A spin glass with unequal bonds on the triangular lattice, repeating every 16 sites

The infinite triangular lattice consists of the integer points (x, y), with metric R² = x² + xy + y². Spins σ = ±1 have H = −Σ J σσ′, with bonds on the pairs at R² = 1. The couplings have periods (4,0) and (0,4). Counting x from 0 along each row, the rows y = 0 to 3 of a cell are abcd, efgh, ijkl, mnop. Two letters name a bond, which may cross into the next cell. Unless listed, J = 1.

Sample 1: J = −1 on am, cg, co, dg, dh, fi, jk, jm, ko, no; J = −2 on cf, hl, jn, mn; J = 2 on ae, dm, hk, im, kl; J = −3 on dp, lp; J = 3 on ab, ad, bn, cd.
Sample 2: J = −1 on bn, eh, el, mn, no; J = −2 on am, cf, fg, gj, hl, jn; J = 2 on fj, hk, lp; J = −3 on ah, be, bo, cg, dh, dp, ip; J = 3 on ab, cd, ei, kl, ko, mp.
Sample 3: J = −1 on be, eh, ei, fg, im, jn, kl, lo; J = −2 on ef, fi, jm; J = 2 on am, bo, cp, dm, gk; J = −3 on ah, bc, dp, el, hl, ij; J = 3 on bf, cg, gj, hk, kn, mp.
Sample 4: J = −1 on cf, cg, fi, gj, ip, lp, op; J = −2 on ef, kl; J = 2 on ad, an, bn, cd, cp, dh, dm, jk, kn, lo, mn; J = −3 on bo, dg; J = 3 on ab, ah, am, bf, eh, ei, el, fj, jn.

Bound each sample's ground-state energy per cell, E₀, over all configurations of the infinite lattice.

Per cell, E = −S + 2W, where S is the sum of the strengths |J|, and W is that sum over the broken (positive) terms. A loop with a negative product of J is frustrated: it must break a bond. If such loops are weighted so that those through each term add to at most its strength, their total weight is at most W. Those tried here repeat no letter, and loops must close in the infinite lattice.

Sample 1 has S = 69. Its shortest candidates have 3 terms (adh, adm, bcf, bco, bno, cdp, cop, dmp, efi, ehl, fij, gjk, hkl, ijm, ilp, jmn, klo, lop), and the best weights give W ≥ 13. Breaking ah, am, bf, bo, cp, fi, gj, hl, il, jm, lo, mp in every cell would pay for these, but gives adhe no break. Allowing up to 4, 5 terms (42, 90 candidates) gives 29/2, 15.
The certificate puts weight 2 on hkl; 1 on adh, adm, cdp, dmp, fij, gjk, ilp, jmn, lop, bnko, bcfe, adghe, bfcon. So E₀ ≥ −69 + 2·15 = −39.
Setting σ = +1 only on c, d, n, o, p, and reversing all spins with each step of (0,4), breaks ad, bc, cp, fi, hl, ip, jk, jm, kn, lo, mp, no, so W = 15 and E₀ = −39. The shortest loops proved 87% of W. A ground state can break terms with spare strength only at zero density, and here these are ab, ae, an, bn, cd, cg, dp, ei, el, fg, im, jn, lp, mn.

Sample 2 has S = 83. Its shortest candidates have 3 terms (abe, abn, adm, bcf, bco, bef, bno, cdg, cdp, cfg, dgh, dmp, ehl, eil, gjk, hkl, ilp, imp, jkn, kno), and the best weights give W ≥ 15. Breaking ae, an, bc, cp, dg, dm, ef, fg, hl, il, im, jk, no in every cell would pay for these, but gives abnm no break. Allowing up to 4, 5 terms (40, 88 candidates) gives 17, 18.
The certificate puts weight 2 on cfg, hkl; 1 on abn, abe, adm, bef, bco, cdp, cdg, eil, gjk, imp, kno, abeh, fipmj, ijnmp. So E₀ ≥ −83 + 2·18 = −47.
Setting σ = −1 only on g, h, k, l, m, n, o, p breaks an, be, cf, co, cp, dg, dm, hl, il, im, jk, jm, mn, no, so W = 18 and E₀ = −47. The shortest loops proved 83% of W. Strength is spare on ah, am, bo, cd, dh, dp, ei, fj, gh, gj, jn, kl, ko, lo, lp, op.

Sample 3 has S = 80. Its shortest candidates have 3 terms (abe, adh, bcf, bco, cdp, cfg, dmp, efi, ehl, fgj, ijm, imp, jkn, lop), and the best weights give W ≥ 13. Breaking ab, ad, cd, cf, co, dm, eh, ei, fg, im, jk, lo in every cell would pay for these, but gives aebn no break. Allowing up to 4, 5, 6 terms (44, 94, 220 candidates) gives 31/2, 33/2, 17.
The certificate puts weight 3/2 on dmp; 1 on abe, bco, bcf, cdp, efi, ehl, fgj, imp, jkn, lop, efil, gjmnk, amjgkn; 1/2 on adh, ahdm, adgh, cgdp, ahgcpm. So E₀ ≥ −80 + 2·17 = −46.
Setting σ = −1 only on a, b, d, f, i, l, p, and reversing all spins with each step of (0,4), breaks ae, cd, cf, co, dg, dh, eh, fi, fj, jm, jn, mp, op, so W = 17 and E₀ = −46. The shortest loops proved 76% of W. Strength is spare on ah, bc, bf, bn, bo, cg, el, hk, hl, ij, kl, ko, no.

Sample 4 has S = 83. Its shortest candidates have 3 terms (bcf, bco, bef, bno, cop, dgh, fgj, fij, gjk, hkl, imp, klo), and the best weights give W ≥ 10. Breaking bc, be, co, fi, gh, gj, hk, im, ko, no in every cell would pay for these, but gives abfe no break. Allowing up to 4 terms (34 candidates) gives 11.
The certificate puts weight 1 on bno, bef, bcf, cop, dgh, fij, fgj, hkl, imp, klo, abfe. So E₀ ≥ −83 + 2·11 = −61.
Setting σ = +1 only on f, g, j, k, m, n, p, and reversing all spins with each step of (0,4), breaks bf, co, gh, gj, hk, ij, im, ko, no, so W = 11 and E₀ = −61. The shortest loops proved 91% of W.

All this took 0.5 s, with the cell's loops already listed.